Raising a lower bound a few operators at a time: one C–N σ bond and one N–H σ bond of the cation CC[NH3+], with one electron added

The cation C₂H₈N⁺ (SMILES CC[NH3+], with its heavy atoms numbered from the left). Bond lengths in Å: C2–N 1.50; N–H10 1.03. We keep 4 electrons in 4 localized RHF/def2-SVP orbitals, and freeze the other 22. Filled in the mean field: 1 = σ(N–H10), 2 = σ(C2–N). Empty: 3 = σ*(N–H10), 4 = σ*(C2–N).

Let a_p and b_p remove an up and a down electron from orbital p, and E_pq = a_p†a_q + b_p†b_q. Then H = Σ h_pq E_pq + ½ Σ (pq|rs) (E_pq E_rs − δ_qr E_ps) is defined by these rounded integrals, with h_pq = h_qp and (pq|rs) = (qp|rs) = (rs|pq). Any others are set to zero. That can drop small repulsion integrals, apart from their mean field, which we add to h. With that and the rounding, this H is only a model of the active space. Energies are in millihartree.
h11 = −2852, h22 = −2799, h33 = −1784, h44 = −1674, h12 = −182, h13 = −282, h14 = 50, h23 = −40, h24 = 302, h34 = 21
(11|11) = 781, (11|22) = 499, (11|33) = 674, (11|44) = 428, (22|22) = 754, (22|33) = 452, (22|44) = 641, (33|33) = 660, (33|44) = 391, (44|44) = 644
(12|12) = 27, (13|13) = 165, (14|14) = 18, (23|23) = 20, (24|24) = 157, (34|34) = 14
(11|12) = 27, (11|13) = 55, (11|14) = −9, (11|23) = 23, (11|24) = −125, (11|34) = −4, (22|12) = 24, (22|13) = 123, (22|14) = −25, (22|23) = 2, (22|24) = −71, (22|34) = 2, (33|12) = 15, (33|13) = −3, (33|14) = −3, (33|23) = 17, (33|24) = −111, (44|12) = 13, (44|13) = 100, (44|14) = −21, (44|24) = 15, (44|34) = 4
(12|13) = 8, (12|14) = −19, (12|23) = 20, (12|24) = −9, (12|34) = −16, (13|14) = −4, (13|23) = −6, (13|24) = −56, (13|34) = 5, (14|23) = −14, (14|24) = −3, (14|34) = 14, (23|34) = −16, (24|34) = −3

Here we add one electron, and keep the same orbitals and geometry.

E₀ is the lowest energy of this finite-basis H for N↑ = 3 up and N↓ = 2 down electrons. Write u_p = a_p†a_p and d_p = b_p†b_p for the occupations. ⟨H⟩ is linear in the moments, the expectation values of normal-ordered products, which make up the reduced density matrices (RDMs). As H is real, we can take the state to be real, so that a product and its adjoint have the same moment. Minimizing ⟨H⟩ over all values of the moments that meet a chosen set of necessary conditions is a semidefinite program, and gives a lower bound (the variational 2-RDM method, or bootstrap).

The N-representability conditions that we impose are:
- Sum rules: ⟨(N↑ − 3)X⟩ = ⟨(N↓ − 2)X⟩ = 0, where X is 1, a_p†a_q or b_p†b_q.
- Products of occupations have the moments of some probability distribution over determinants. Any other moment has the box bounds ±0.5.
- The square O†O has ⟨O†O⟩ ≥ 0 for every real combination O of the operators in a chosen basis, so that their moment matrix ⟨A†B⟩ is positive semidefinite. It has a block for each way of changing N↑ and N↓: a†a (with b†b and 1), a†b, b†a, aa, ba, bb, a†a†, a†b†, b†b†, a, b, a† and b†. Complete blocks give the P (pair), Q (hole pair) and G (particle–hole) conditions.

This H is small enough to diagonalize, so we do that first. To make a trial state, we take the main kets of the exact lowest state, and optimize and round their amplitudes. This trial state, which we don't normalize, gives an upper bound. In its kets, pq creates the singlet pair a_p†b_q† + a_q†b_p†, pp creates a_p†b_p†, and a lone p creates a_p†.
ψ = 500|11 22 3⟩ − 399|11 22 4⟩ + 54|11 24 3⟩ − 43|11 44 3⟩ + 34|22 33 4⟩ + 33|13 22 4⟩ + 16|11 33 2⟩ + 16|22 44 1⟩ − 13|11 44 2⟩ − 13|22 33 1⟩ − 11|24 33 1⟩ + 8|12 33 4⟩ + 8|13 44 2⟩ + 7|11 23 4⟩ + 7|11 33 4⟩ − 7|12 44 3⟩ − 6|22 44 3⟩
Its energy is U ≈ −7596.990, and its correlation energy, counted from the determinant of its most occupied natural orbitals, is 27. The orbitals hold 1.99, 1.98, 0.63 and 0.41 electrons, each rounded separately. By the gap we mean U minus the lower bound, and by a gain or loss a rise or fall of the lower bound. We also solve with complete blocks beforehand, and use that bound and E₀ to judge our progress and decide when to stop.

We start with the operators that come nearest to annihilating ψ, those whose ⟨A†A⟩ in ψ is under 0.1 times its average over all states with this number and spin:
Block a†a: a1†a2, a1†a3, a1†a4, a2†a1, a2†a3, a2†a4, b1†b2, b1†b3, b1†b4, b2†b1, b2†b3, b2†b4, d3, b3†b4, b4†b3, d4
Block a†b: all but a3†b1, a3†b2, a4†b1 and a4†b2
Block b†a: b1†a1, b1†a2, b1†a3, b1†a4, b2†a1, b2†a2, b2†a3, b2†a4
Block aa: a4a3
Block ba: b3a1, b4a1, b3a2, b4a2, b3a3, b4a3, b3a4, b4a4
Block bb: all but b2b1
Block a†b†: all but a3†b3†, a3†b4†, a4†b3† and a4†b4†
Block b†b†: all but b3†b4†
Block b: b3, b4
Block a†: a1†, a2†
Block b†: b1†, b2†
The bound is then −8707.

At each step we look for single operators or small groups that would rule out the current minimizer, and shortlist them, mainly by cheap estimates that use ψ. We try each candidate by solving again, and keep the one that raises the bound most per operator. Those that we show or work through are picked afterwards: the winner, and a sample that favours large gains and violations. Choices are made before rounding, and ties or very near ties are broken arbitrarily. Gains, losses and computed bounds follow from the rounded gaps, so a very small gain or loss shows as zero. Moments, matrix entries, weights and other diagnostics are each rounded from unrounded values, so they can disagree in the last digits, or show as zero when small. Numbers are computed in floating point unless they are called proved. Proved bounds are rounded outwards, and the windows between them come from the printed numbers, as do percentages. By the minimizer we mean the optimal moments, taken near their analytic centre if they aren't unique.

The dual solution is a certificate: it writes ⟨H⟩ as the bound plus nonnegative terms, such as weighted squares. A term's slack is its value in ψ, so the slacks add up to the gap and show where the bound, or ψ, falls short. In a tight certificate, an operator's square can therefore have a large weight only if the operator nearly annihilates ψ. A certificate's split into squares isn't unique, so squares that we quote in different places can come from different splits.

Step 1. The gap is 1110. We try 30 candidates, and show 10.
Slack in each block or other part of the certificate, leaving out any that rounds to zero: box bounds 1076, determinants 9, a†a 6, a†b 4, b†a 2, ba 2, bb 1, a†b† 7, b†b† 1, a† 1, b† 1.
(a) The minimizer has ⟨a3†b3†b1a4⟩ = −0.5 (−0.01 in ψ; coefficient 10 in ⟨H⟩, counting every term with this moment), ⟨u4d1⟩ = 0 (0.39 in ψ) and ⟨u3d3⟩ = 0. For O = b3a3 + b1a4,
⟨O†O⟩ = ⟨u3d3⟩ + ⟨u4d1⟩ + 2⟨a3†b3†b1a4⟩ = 0.00 + 0.00 − 1.00 = −1.00, against 0.37 in ψ.
Adding b1a4 would constrain ⟨u4b1†b3⟩, ⟨u4b1†b4⟩, ⟨a3†b4†b1a4⟩ and ⟨a3†b3†b1a4⟩, whose box-bound terms have slack 94 + 17 + 14 + 5 = 130. It gains 125.
(b) The minimizer has ⟨d2a1†a4⟩ = 0.5 (−0.04 in ψ; coefficient −50 in ⟨H⟩), ⟨a1†b2†b3a4⟩ = 0.5 (0.01 in ψ; coefficient −28 in ⟨H⟩), ⟨b2†b3⟩ = −0.15 (−0.03 in ψ; coefficient −80 in ⟨H⟩), ⟨d2⟩ = 1, ⟨d3⟩ = 0, ⟨u1d2⟩ = 1, ⟨u1d3⟩ = 0, ⟨u4d2⟩ = 0 and ⟨u1b2†b3⟩ = −0.15. For O = a1†b2 + a1†b3 + 0.7 a4†b2,
⟨O†O⟩ = [⟨d2⟩ − ⟨u1d2⟩] + [⟨d3⟩ − ⟨u1d3⟩] + 0.49[⟨d2⟩ − ⟨u4d2⟩] + 2[⟨b2†b3⟩ − ⟨u1b2†b3⟩] − 1.4⟨d2a1†a4⟩ − 1.4⟨a1†b2†b3a4⟩ = 0.00 + 0.00 + 0.49 + 0.00 − 0.70 − 0.70 = −0.91, against 0.34 in ψ.
Adding a4†b2 would constrain ⟨a2†b2†b4a4⟩, ⟨a3†b2†b3a4⟩, ⟨d2a2†a4⟩, ⟨u4b2†b4⟩ and 4 more, whose box-bound terms have slack 141 + 16 + 16 + 14 + 21 = 208. It gains 380.
Gains from other candidates: a3†a1 → 245; u4 → 208; a3†b1 → 378; a3†b2 → 197; a2a1 and a4a1 → 123; a3†b3† → 379; a4†b3† → 203; a4†b4† → 377.
We keep a4†b2, which moves an electron from σ(C2–N) to σ*(C2–N) and flips its spin. The new certificate has a4†b2 in the square of a2†b4 + 0.71 a4†b4 − 0.61 a2†b2 − 0.28 a4†b2 + …, with weight 565, and its cross terms with a4†b2 supply all of the coefficient 314 of ⟨a2†b2†b4a4⟩ in ⟨H⟩.

Step 2. The gap is 730. We try 30 candidates, and show 8.
Terms with most slack, taking at most one from each block: 330(0.5 + ⟨a1†b1†b3a3⟩) has 154; 198(0.5 + ⟨u4b1†b3⟩) has 94; 112(0.5 − ⟨a1†b2†b4a3⟩) has 54.
(a) The minimizer has ⟨u3b1†b3⟩ = 0.5 (0.02 in ψ; coefficient −6 in ⟨H⟩), ⟨u3⟩ = 1.00 (0.62 in ψ), ⟨d1⟩ = 0.95, ⟨d3⟩ = 0.00, ⟨u3d1⟩ = 0.95, ⟨u3d3⟩ = 0.00 and ⟨b1†b3⟩ = 0. For O = a3†b1† − a3†b3†,
⟨O†O⟩ = [1 − ⟨u3⟩ − ⟨d1⟩ + ⟨u3d1⟩] + [1 − ⟨u3⟩ − ⟨d3⟩ + ⟨u3d3⟩] − 2[⟨u3b1†b3⟩ − ⟨b1†b3⟩] = 0.00 + 0.00 − 1.00 = −1.00, against 0.32 in ψ.
Adding a3†b3† would constrain ⟨a1†b1†b3a3⟩, ⟨a1†a3⟩, ⟨a2†b2†b3a3⟩, ⟨a3†b3†b2a4⟩ and 4 more, whose box-bound terms have slack 154 + 24 + 20 + 16 + 20 = 234. It gains 405.
(b) The minimizer has ⟨a1†b1†b4a3⟩ = 0.5 (−0.01 in ψ; coefficient −8 in ⟨H⟩) and ⟨a1†b1†b3a3⟩ = −0.5 (−0.03 in ψ; coefficient 330 in ⟨H⟩). For A = a3†b1, B = a1†b3 and C = a1†b4,
⟨A†A⟩ = ⟨d1⟩ − ⟨u3d1⟩ = 0.00
⟨A†B⟩ = −⟨a1†b1†b3a3⟩ = 0.5, ⟨B†B⟩ = ⟨d3⟩ − ⟨u1d3⟩ = 0.00
⟨A†C⟩ = −⟨a1†b1†b4a3⟩ = −0.5, ⟨B†C⟩ = ⟨b3†b4⟩ − ⟨u1b3†b4⟩ = 0.00, ⟨C†C⟩ = ⟨d4⟩ − ⟨u1d4⟩ = 0.00
So O = A − 0.7B + 0.7C has ⟨O†O⟩ = −1.4, against 0.34 in ψ.
Adding a3†b1 would constrain ⟨a1†b1†b3a3⟩, ⟨a3†b4†b1a4⟩, ⟨a2†b1†b4a3⟩, ⟨a2†b1†b3a3⟩ and 5 more, whose box-bound terms have slack 154 + 14 + 14 + 6 + 19 = 207. It gains 413.
(c) The minimizer has ⟨a1†a3⟩ = −0.5 (−0.03 in ψ; coefficient −564 in ⟨H⟩) and ⟨u1⟩ = 1.00. For O = a1† − a3†,
⟨O†O⟩ = [1 − ⟨u1⟩] + [1 − ⟨u3⟩] + 2⟨a1†a3⟩ = 0.00 + 0.00 − 1.00 = −1.00, against 0.33 in ψ.
Adding a3† would constrain ⟨a1†a3⟩, whose box-bound term has slack 24. It gains 88.
Gains from other candidates: u4 → 216; b3†a4 → 119; b4†a4 → 50; b1a4 → 136; a4†b4† → 43.
We keep a3†b1, which moves an electron from σ(N–H10) to σ*(N–H10) and flips its spin. The new certificate has a3†b1 in the square of a1†b3 − 0.6 a3†b3 + 0.52 a1†b1 − 0.3 a3†b1 + …, with weight 542, and its cross terms with a3†b1 supply all of the coefficient 330 of ⟨a1†b1†b3a3⟩ in ⟨H⟩.

Step 3. The gap is 317. We try 29 candidates, and show 13.
Terms with most slack: 112(0.5 − ⟨a1†b2†b4a3⟩) has 54; 112(0.5 − ⟨a2†b1†b3a4⟩) has 53; 84(0.5 − ⟨a1†a2†a4a3⟩) has 42.
(a) The minimizer has ⟨a1†b1†b4a4⟩ = −0.5 (−0.01 in ψ; coefficient 36 in ⟨H⟩), ⟨a1†b2†b4a3⟩ = 0.5 (0.01 in ψ; coefficient −112 in ⟨H⟩), ⟨u3d2⟩ = 0.99 (0.61 in ψ), ⟨u1⟩ = 1.00, ⟨u3⟩ = 0.99, ⟨u4⟩ = 0.02, ⟨u1d4⟩ = 0.05, ⟨u4d1⟩ = 0.01 and ⟨a3†b1†b2a4⟩ = 0.00. For O = b1†a4 − b2†a3 − 0.7 b4†a1,
⟨O†O⟩ = [⟨u4⟩ − ⟨u4d1⟩] + [⟨u3⟩ − ⟨u3d2⟩] + 0.49[⟨u1⟩ − ⟨u1d4⟩] + 2⟨a3†b1†b2a4⟩ + 1.4⟨a1†b1†b4a4⟩ − 1.4⟨a1†b2†b4a3⟩ = 0.01 + 0.00 + 0.47 + 0.00 − 0.70 − 0.70 = −0.92, against 0.48 in ψ.
Adding b4†a1 would constrain ⟨a1†b2†b4a3⟩ and ⟨a1†b1†b4a4⟩, whose box-bound terms have slack 54 + 18 = 72. It gains 74.
(b) The minimizer has ⟨a2†b2†b3a3⟩ = −0.5 (−0.01 in ψ; coefficient 40 in ⟨H⟩), ⟨d2⟩ = 0.99, ⟨d3⟩ = 0.00, ⟨d4⟩ = 0.05, ⟨u2d3⟩ = 0.00 and ⟨a1†b3†b4a2⟩ = 0.00. For O = a3†b2 + 0.7 a1†b4 − 0.7 a2†b3,
⟨O†O⟩ = [⟨d2⟩ − ⟨u3d2⟩] + 0.49[⟨d4⟩ − ⟨u1d4⟩] + 0.49[⟨d3⟩ − ⟨u2d3⟩] − 1.4⟨a1†b2†b4a3⟩ + 1.4⟨a2†b2†b3a3⟩ + 0.98⟨a1†b3†b4a2⟩ = 0.00 + 0.00 + 0.00 − 0.70 − 0.70 + 0.00 = −1.40, against 0.35 in ψ.
Adding a3†b2 would constrain ⟨a1†b2†b4a3⟩, ⟨a2†b2†b3a3⟩, ⟨a3†b3†b2a4⟩, ⟨a1†b2†b3a3⟩ and ⟨a3†b4†b2a4⟩, whose box-bound terms have slack 54 + 20 + 16 + 6 + 3 = 99. It gains 120.
Gains from other candidates: a3†a1 → 102; a4†a2 → 97; b4†b2 → 107; a4†b1 → 111; b3†a2 → 65; b3†a4 → 16; b4†a4 → 17; a2a1 → 30; a1†a2† and a3†a4† → 42; a3†b3† → 42; a4†b4† → 45.
We keep a3†b2, which moves an electron from σ(C2–N) to σ*(N–H10) and flips its spin. The operator a3†b2 − 0.8 a4†b2 puts an electron into the combination of orbitals φ3 − 0.8φ4 (where φ_p is orbital p), which already holds 0.99 up electrons. So its square averages to only 0.0051 in ψ, against 0.38 for a3†b2 alone. The new certificate has a3†b2 in the square of a1†b2 − 0.91 a1†b4 − 0.62 a2†b1 − 0.49 a3†b2 + 0.34 a4†b2 + …, with weight 126, and its cross terms with a3†b2 supply all of the coefficient −112 of ⟨a1†b2†b4a3⟩ in ⟨H⟩.

Step 4. The gap is 197.1. We try 29 candidates, and show 10.
Slack by part: box bounds 186, a†a 2, a†b 7, a†b† 2.
Terms with most slack: 112(0.5 − ⟨a2†b1†b3a4⟩) has 53; 84(0.5 − ⟨a1†a2†a4a3⟩) has 42; 84(0.5 − ⟨b1†b2†b4b3⟩) has 40.
(a) The minimizer has ⟨a1†b1†b4a4⟩ = −0.5 (−0.01 in ψ; coefficient 36 in ⟨H⟩) and ⟨a3†b1†b4a4⟩ = −0.5 (−0.02 in ψ; coefficient 28 in ⟨H⟩). For A = a1†b1†, B = a3†b1† and C = a4†b4†,
⟨A†A⟩ = 1 − ⟨u1⟩ − ⟨d1⟩ + ⟨u1d1⟩ = 0.00
⟨A†B⟩ = −⟨a1†a3⟩ + ⟨d1a1†a3⟩ = 0.00, ⟨B†B⟩ = 1 − ⟨u3⟩ − ⟨d1⟩ + ⟨u3d1⟩ = 0.00
⟨A†C⟩ = ⟨a1†b1†b4a4⟩ = −0.5, ⟨B†C⟩ = ⟨a3†b1†b4a4⟩ = −0.5, ⟨C†C⟩ = 1 − ⟨u4⟩ − ⟨d4⟩ + ⟨u4d4⟩ = 0.55
So O = A + B + C has ⟨O†O⟩ = −1.5, against 0.54 in ψ.
Adding a4†b4† would constrain ⟨a1†b1†b4a4⟩, ⟨a3†b1†b4a4⟩ and ⟨a2†b1†b4a4⟩, whose box-bound terms have slack 18 + 13 + 3 = 34. It gains 41.9.
(b) The minimizer has ⟨a3†b1†b4a4⟩ = −0.5 (−0.02 in ψ; coefficient 28 in ⟨H⟩), ⟨a2†b1†b3a4⟩ = 0.5 (0.02 in ψ; coefficient −112 in ⟨H⟩), ⟨d1⟩ = 0.97, ⟨d3⟩ = 0.02, ⟨d4⟩ = 0.03, ⟨u2d3⟩ = 0.02, ⟨u3d4⟩ = 0.03, ⟨u4d1⟩ = 0.42 and ⟨a2†b4†b3a3⟩ = 0.00. For O = a2†b3 − a3†b4 + a4†b1,
⟨O†O⟩ = [⟨d3⟩ − ⟨u2d3⟩] + [⟨d4⟩ − ⟨u3d4⟩] + [⟨d1⟩ − ⟨u4d1⟩] + 2⟨a2†b4†b3a3⟩ − 2⟨a2†b1†b3a4⟩ + 2⟨a3†b1†b4a4⟩ = 0.00 + 0.00 + 0.55 + 0.00 − 1.00 − 1.00 = −1.45, against 0.52 in ψ.
Adding a4†b1 would constrain ⟨a2†b1†b3a4⟩, ⟨a1†b1†b4a4⟩, ⟨a3†b1†b4a4⟩, ⟨a3†b1†b3a4⟩ and 2 more, whose box-bound terms have slack 53 + 18 + 13 + 5 + 7 = 96. It gains 105.6.
(c) The minimizer has ⟨a1†a2†a4a3⟩ = 0.5 (0.00 in ψ; coefficient −84 in ⟨H⟩), ⟨u2⟩ = 0.99, ⟨u4⟩ = 0.43, ⟨u1u4⟩ = 0.42 and ⟨u2u3⟩ = 0.58. For O = a1†a4 + 0.7 a3†a2,
⟨O†O⟩ = [⟨u4⟩ − ⟨u1u4⟩] + 0.49[⟨u2⟩ − ⟨u2u3⟩] − 1.4⟨a1†a2†a4a3⟩ = 0.01 + 0.20 − 0.70 = −0.49, against 0.19 in ψ.
Adding a3†a2 would constrain ⟨a1†a2†a4a3⟩, whose box-bound term has slack 42. It gains 40.6.
Gains from other candidates: u3, a4†a2 and a4†a3 → 120.6; a4†a2 → 94.1; b3†b1 → 95.9; b3†a1, b3†a3 and b4†a3 → 29.4; b1a1 → 26.8; b2b1 → 43.2; a4†b3† → 61.5.
We keep a4†b1, which moves an electron from σ(N–H10) to σ*(C2–N) and flips its spin. The operator a4†b1 − 1.3 a3†b1 puts an electron into the combination of orbitals φ4 − 1.3φ3, which already holds 0.99 up electrons. So its square averages to only 0.013 in ψ, against 0.60 for a4†b1 alone. The new certificate has a4†b1 in the square of a2†b3 + 0.76 a2†b1 − 0.32 a1†b4 + 0.25 a4†b1 − 0.18 a3†b1 + …, with weight 221, and its cross terms with a4†b1 supply all of the coefficient −112 of ⟨a2†b1†b3a4⟩ in ⟨H⟩.

Step 5. The gap is 91.5. We try 30 candidates, and show 11.
Terms with most slack: 84(0.5 − ⟨a1†a2†a4a3⟩) has 42; 84(0.5 − ⟨b1†b2†b4b3⟩) has 40.
(a) The minimizer has ⟨a1†a2†a4a3⟩ = 0.5 (0.00 in ψ; coefficient −84 in ⟨H⟩), ⟨u2⟩ = 0.99, ⟨u3⟩ = 0.62, ⟨u1u3⟩ = 0.61 and ⟨u2u4⟩ = 0.39. For O = a1†a3 − 0.6 a4†a2,
⟨O†O⟩ = [⟨u3⟩ − ⟨u1u3⟩] + 0.36[⟨u2⟩ − ⟨u2u4⟩] − 1.2⟨a1†a2†a4a3⟩ = 0.01 + 0.22 − 0.60 = −0.37, against 0.22 in ψ.
Adding a4†a2 would constrain ⟨a1†a2†a4a3⟩, whose box-bound term has slack 42. It gains 40.8.
(b) The minimizer has ⟨u1⟩ = 0.99 and ⟨u4⟩ = 0.40. For O = a2†a4 − 0.7 a3†a1,
⟨O†O⟩ = [⟨u4⟩ − ⟨u2u4⟩] + 0.49[⟨u1⟩ − ⟨u1u3⟩] − 1.4⟨a1†a2†a4a3⟩ = 0.01 + 0.19 − 0.70 = −0.50, against 0.20 in ψ.
Adding a3†a1 would constrain ⟨a1†a2†a4a3⟩, whose box-bound term has slack 42. It gains 40.4.
(c) The minimizer has ⟨u1u4⟩ = 0.39 and ⟨u2u3⟩ = 0.61. For O = a1†a4 + 0.7 a3†a2,
⟨O†O⟩ = [⟨u4⟩ − ⟨u1u4⟩] + 0.49[⟨u2⟩ − ⟨u2u3⟩] − 1.4⟨a1†a2†a4a3⟩ = 0.01 + 0.19 − 0.70 = −0.50, against 0.19 in ψ.
Adding a3†a2 would constrain ⟨a1†a2†a4a3⟩, whose box-bound term has slack 42. It gains 41.0.
Gains from other candidates: u1 → 1.3; u3 → 1.3; a3†a4 → 1.2; a4†a1 → 38.1; b4†b1 → 32.2; a2a1 → 29.8; b2b1 → 37.2; b3†b4† → 37.2.
We keep a3†a2, which moves an electron from σ(C2–N) to σ*(N–H10). To see why b2†b4 and a3†a2 go together, note that b2†b4|11 44 3⟩ = −a3†a2|11 22 4⟩. These kets have amplitudes −43 and −399 in ψ, so they cancel in b2†b4 + 0.11 a3†a2. Its square averages to 0.0083 in ψ, against 0.013 for b2†b4 alone. The new certificate has a3†a2 in the square of a1†a4 + 0.78 b2†b4 + 0.31 a2†a4 + 0.17 a3†a2 + …, with weight 243, and its cross terms with a3†a2 supply all of the coefficient −84 of ⟨a1†a2†a4a3⟩ in ⟨H⟩.

Step 6. The gap is 50.5. We try 30 candidates, and show 7.
Slack by part: box bounds 40, determinants 1, a†a 2, a†b 7, a†b† 1.
Terms with most slack: 84(0.5 − ⟨b1†b2†b4b3⟩) has 40.
(a) The minimizer has ⟨b1†b2†b4b3⟩ = 0.5 (0.02 in ψ; coefficient −84 in ⟨H⟩), ⟨d1d2⟩ = 0.96 and ⟨d3d4⟩ = 0.00. For O = b4b3 − 0.4 b2b1,
⟨O†O⟩ = ⟨d3d4⟩ + 0.16⟨d1d2⟩ − 0.8⟨b1†b2†b4b3⟩ = 0.00 + 0.15 − 0.40 = −0.25, against 0.14 in ψ.
Adding b2b1 would constrain ⟨b1†b2†b4b3⟩, whose box-bound term has slack 40. It gains 37.0.
(b) The minimizer has ⟨d1⟩ = 0.98, ⟨d2⟩ = 0.97, ⟨d3⟩ = 0.02 and ⟨d4⟩ = 0.02. For O = b1†b2† − 0.4 b3†b4†,
⟨O†O⟩ = [1 − ⟨d1⟩ − ⟨d2⟩ + ⟨d1d2⟩] + 0.16[1 − ⟨d3⟩ − ⟨d4⟩ + ⟨d3d4⟩] − 0.8⟨b1†b2†b4b3⟩ = 0.01 + 0.15 − 0.40 = −0.24, against 0.14 in ψ.
Adding b3†b4† would constrain ⟨b1†b2†b4b3⟩, whose box-bound term has slack 40. It gains 37.0.
Gains from other candidates: u2 → 1.0; a4†a1 → 1.7; a4†a2 → 1.5; b3†b2 → 31.3; a3†b3† → 4.3.
We keep b2b1, which takes a pair from σ(N–H10) and σ(C2–N).

If a square averages to −v at the minimizer, forcing it up to zero should raise the bound by about kv²/2, where k is its stiffness. A new operator often gains more than that, since it allows other squares too. One extra solve gives the stiffness of every square: 1/k = gᵀ(∇²Φ)⁻¹g, where g is the gradient of that average with respect to the independent moments, and Φ = −μ Σ log det is the interior-point solver's barrier, summed over the blocks and scalar inequalities, at the central path's point with μ = gap/200. These estimates can be a poor guide, so we leave them out at steps where box bounds account for much of the gap, and out of a step's table, or its set of worked examples, if that has an estimate far above the gap.

Step 7. The gap is 13.47. We try 27 candidates, and show 9.
Slack by part: determinants 0.7, a†a 2.4, a†b 5.1, bb 3.6, a†b† 1.0, b†b† 0.7.
Terms with most slack: the square of b4b3 + 0.42 b3b2 + 0.21 b4b1 − 0.18 b3b1 + … with weight 317 has 2.9; the square of a1†b3 + 0.66 a4†b4 − 0.61 a2†b3 − 0.44 a3†b3 + … with weight 285 has 1.9.
add | lowest eigenvector of the enlarged matrix | eigenvalue −v | eigenvector's square in ψ | k | kv²/2 | gain
1 | 0.6 b2†b4 + 0.5 a1†a4 − 0.4 b1†b3 − 0.06 + … | −0.0024 | 0.0027 | 150000 | 0.43 | 0.83
a3†a1 | 0.6 b1†b3 − 0.5 a2†a4 − 0.4 b2†b4 + 0.2 a3†a1 + … | −0.013 | 0.0064 | 20000 | 1.7 | 3.00
a4†a1 | 0.6 b1†b3 + 0.6 a2†a3 − 0.4 b2†b4 + 0.2 a4†a1 + … | −0.010 | 0.0085 | 16000 | 0.80 | 2.38
a4†a2 | 0.6 a1†a3 + 0.5 a1†a4 − 0.4 a4†a2 + 0.4 a3†a2 + … | −0.029 | 0.011 | 1800 | 0.76 | 1.51
b4†a2, b4†a3 | 0.9 b2†a3 + 0.3 b1†a3 − 0.3 b2†a1 + 0.2 b2†a4 + … | −0.0021 | 0.0047 | 15000 | 0.03 | 0.04
a1†a2†, a3†a4† | 0.7 a1†a2† − 0.7 a3†a4† | −0.047 | 0 | 1200 | 1.3 | 1.45
a3†b3† | 0.7 a3†b1† − 0.6 a1†b1† + 0.2 a2†b1† − 0.2 a3†b3† + … | −0.015 | 0.0012 | 16000 | 1.8 | 3.95
a3†b4† | 0.6 a4†b2† + 0.4 a2†b2† − 0.4 a1†b2† + 0.2 a3†b4† + … | −0.012 | 0.0005 | 17000 | 1.2 | 1.65
a4†b3† | 0.7 a3†b1† − 0.6 a1†b1† + 0.3 a2†b1† − 0.2 a4†b3† + … | −0.012 | 0.0041 | 25000 | 1.8 | 2.61
We keep a3†b3†, which puts a pair into σ*(N–H10).

Step 8. The gap is 9.52. We try 25 candidates, and show 6.
The off-diagonal moments that lower the minimizer's energy most, relative to ψ, are ⟨a2†a4⟩ = 0.038 (0.051 in ψ; coefficient 604 in ⟨H⟩), ⟨a1†b1†b3a3⟩ = −0.050 (−0.032 in ψ; coefficient 330 in ⟨H⟩), ⟨b1†b2†b4b3⟩ = 0.09 (0.02 in ψ; coefficient −84 in ⟨H⟩) and ⟨d2b1†b3⟩ = −0.027 (−0.011 in ψ; coefficient 206 in ⟨H⟩).
add | eigenvector | −v | in ψ | k | kv²/2 | gain
a3†a1 | 0.5 b1†b3 − 0.5 a2†a4 − 0.4 b2†b4 + 0.1 a3†a1 + … | −0.0068 | 0.0042 | 36000 | 0.83 | 1.52
a4†a2 | 0.6 a1†a4 + 0.5 a1†a3 + 0.4 a3†a2 − 0.4 a4†a2 + … | −0.017 | 0.0054 | 2400 | 0.35 | 1.09
a4†a2, d1, b3†b1, b4†b2 | 0.5 a1†a3 + 0.5 a1†a4 − 0.4 b2†b4 − 0.3 a4†a2 + … | −0.028 | 0.0068 | 3800 | 1.5 | 7.68
b4†a1, b4†a2, b4†a3 | 0.8 b2†a3 + 0.4 b2†a4 − 0.3 b2†a2 + 0.2 b2†a1 + … | −0.0059 | 0.0016 | 24000 | 0.42 | 0.54
a1†a2†, a3†a4† | 0.7 a1†a2† − 0.7 a3†a4† | −0.031 | 0 | 1400 | 0.67 | 1.06
a4†b4† | 0.7 a4†b2† + 0.5 a2†b2† + 0.3 a2†b4† + 0.2 a4†b4† + … | −0.010 | 0.0010 | 22000 | 1.1 | 1.68
We keep a4†a2, d1, b3†b1 and b4†b2.

Step 9. The gap is 1.836. We try 22 candidates.
Terms with most slack: the square of a1†a3 − 0.9 a2†a4 + 0.79 a1†a4 − 0.78 b2†b4 + … with weight 195 has 0.91.
As a check, we then solve for each operator not yet in block a†a, with these gains: the constant → 0.088; u1 → 0.167; u2 → 0.288; a3†a1 → 0.627; u3 → 0.516; a3†a4 → 0.532; a4†a1 → 0.591; a4†a3 → 0.463; u4 → 0.692; d2 → 0.088; b3†b2 → 0.230; b4†b1 → 0.114.
And for each not yet in block a†b†: a3†b4† → 0.210; a4†b3† → 0.056; a4†b4† → 0.216.
The best of these is also the best of our candidates. We keep u4, which counts the up electrons in σ*(C2–N).

In tables, O combines the new operators, and perhaps some already in the basis, so that its square has a negative average at the minimizer.

Steps 10 and 11, showing only what we keep:
step | gap | add | O | ⟨O†O⟩ | in ψ | gain
10 | 1.144 | a3†a1 | b1†b3 − 0.7 b2†b4 + 0.12 a3†a1 − 0.1 a4†a2 + 0.05 d1 − 0.03 b4†b2 | −0.00041 | 0.00058 | 0.645
11 | 0.499 | a4†b4† | a3†b1† + 0.9 a4†b2† + 0.13 a4†b4† − 0.1 a3†b3† | −0.0014 | 0.00029 | 0.186

With 14 operators added, the bound is −7597.303 and the gap is 0.313. We stop here, because little is left to gain in this way.

To judge what completing one block would gain, we can add up kv²/2 over the negative eigenvectors that it would have at the last minimizer:
block | lowest eigenvalue | Σ kv²/2 | gain
a†a | −0.0018 | 0.090 | 0.203
b†a | 0 | 0 | 0.000
aa | 0.0067 | 0 | 0.000
ba | 0.0001 | 0 | 0.000
a†a† | −0.0021 | 0.049 | 0.095
a†b† | −0.000070 | 0.005 | 0.019
b†b† | 0 | 0 | 0.000
Completing every block, which gives all of P, Q and G, would leave a gap of 0.082. Adding the T1 and T2 conditions as well, ⟨O†O + OO†⟩ ≥ 0 for every cubic O, would leave 0.037.

To see which of the first 10 choices still matter, we take each out of the final basis in turn:
operators | gain when added | loss if removed now
a4†b2 | 380 | 30.1
a3†b1 | 413 | 14.84
a3†b2 | 120 | 4.17
a4†b1 | 105.6 | 7.10
a3†a2 | 41.0 | 0.027
b2b1 | 37.0 | 0.338
a3†b3† | 3.95 | 0.452
a4†a2, d1, b3†b1, b4†b2 | 7.68 | 5.67
u4 | 0.692 | 0.656
a3†a1 | 0.645 | 0.635

The sum-of-squares certificate for the conditions that we chose, rounded to rational numbers and verified in exact arithmetic, proves E₀ ≥ −7597.303. These are some of its main squares:
weight | operator | slack
847 | a1†b1† − 0.22 a3†b1† − 0.15 a2†b1† + 0.11 a3†b3† + … | 0.008
751 | a2†b2† + 0.23 a4†b2† − 0.12 a1†b2† + 0.12 a4†b4† + … | 0.001
328 | a4†b2† − 0.45 a3†b2† + 0.23 a1†b4† + 0.2 a1†b3† + … | 0.002
289 | b2†b4 − 0.69 a1†a4 − 0.6 a1†a3 + 0.21 a2†a4 + … | 0.116
284 | a2†b2 + 0.89 a1†b1 − 0.18 a3†b1 + 0.18 a4†b2 + … | 0.014
208 | a2†a4 − 0.94 b1†b3 + 0.76 a2†a3 − 0.18 b1†b4 + … | 0.078
Note that a1†b1†|22 33 4⟩ = a3†b3†|11 22 4⟩. These kets have amplitudes 34 and −399 in ψ, so they cancel in a1†b1† + 0.085 a3†b3†. Its square averages to 0.000093 in ψ, against 0.0028 for a1†b1† alone.

With the trial state, we have proved −7597.303 ≤ E₀ ≤ −7596.989, a window of 0.314, or 1.2% of ψ's correlation energy. Our earlier diagonalization gave E₀ ≈ −7597.027, so the lower bound is off by 0.276 and the upper by 0.038.